Temple and Schur bounds for Cu₄ as an open chain of 4

All 4 sites are Cu²⁺ (s = 1/2). H = Σ J Sᵢ·Sⱼ over 3 bonds (model values, cm⁻¹):
J = 100 on 1–2
J = 70 on 3–4
J = 10 on 2–3
Bound E(S), the lowest energy of total spin S, and find the ground state's spin.

Bounds are rounded outwards (lower ones down, upper ones up), and the terms of Schur's sum are rounded up. Errors and differences come from the printed numbers.

With S(…) summing spins, H is H₀ = 100 S₁·S₂ + 70 S₃·S₄ plus V = 10 S₂·S₃. If S(1,2) and S(3,4) have spins a and b, H₀ has Kambe's levels ε = 50 a(a+1) + 35 b(b+1) − 127.5. Also 10 S₂·S₃ ≥ −10×(1/2)×(1/2 + 1) = −7.5.

By Weyl, a sector's nth level is at least its nth ε − 7.5; ρ is this bound for n = 2. Its first Kambe state has ⟨H⟩ = η ≥ E, where each bond of V adds J × projection factors × the dot product of the groups it joins. V's squared elements w to other states follow from 6j symbols, and only nonzero ones are listed. Temple gives E ≥ η − Σw/(ρ − η) if η < ρ. The Schur complement gives E ≥ L if L < ρ and Σ w/(ε − 7.5 − L) ≤ η − L.

S = 1, 3 multiplets: (a, b) = (0, 1) at ε = −57.5, (1, 0) at −27.5, (1, 1) at 42.5.
  η = −57.5 + 0 = −57.5, and ρ = −35.
  To (1, 0) at −27.5: w = 10²×1/16 = 6.25
  To (1, 1) at 42.5: w = 10²×1/8 = 12.5
  Temple: E ≥ −57.5 − 18.75/22.5 ≥ −58.334.
  Schur: L = −57.908 works, as 6.25/22.908 + 12.5/92.908 ≤ 0.2729 + 0.1346 = 0.4075 ≤ 0.408.

S = 0, 2 multiplets: (a, b) = (0, 0) at ε = −127.5, (1, 1) at 42.5.
  η = −127.5 + 0 = −127.5, and ρ = 35.
  To (1, 1) at 42.5: w = 10²×3/16 = 18.75
  Temple: E ≥ −127.5 − 18.75/162.5 ≥ −127.616.
  Schur: L = −127.616 works, as 18.75/162.616 ≤ 0.1154 ≤ 0.116.

Diagonalization certifies −57.8562 ≤ E(1) ≤ −57.8561. Errors from that upper end, relative to η − E ≈ −57.5 + 57.8561 = 0.3561, with Schur and Ritz keeping the lowest Kambe states exactly:
  Weyl: ≥ −65 (2006%)
  Temple: ≥ −58.334 (134%)
  1 state: ≥ −57.908 (15%), ≤ −57.5 (100%)
  2 states: ≥ −57.8643 (2.3%), ≤ −57.706 (42%)
Second-order perturbation theory, −57.5 − 6.25/30 − 12.5/100 ≈ −57.833, is too high by 6.5% of η − E.

For other spins Weyl gives E(2) ≥ 35 from (1, 1). So S = 0 is lowest, by between −57.8562 + 127.5 = 69.6438 and −57.8561 + 127.616 = 69.7599 cm⁻¹.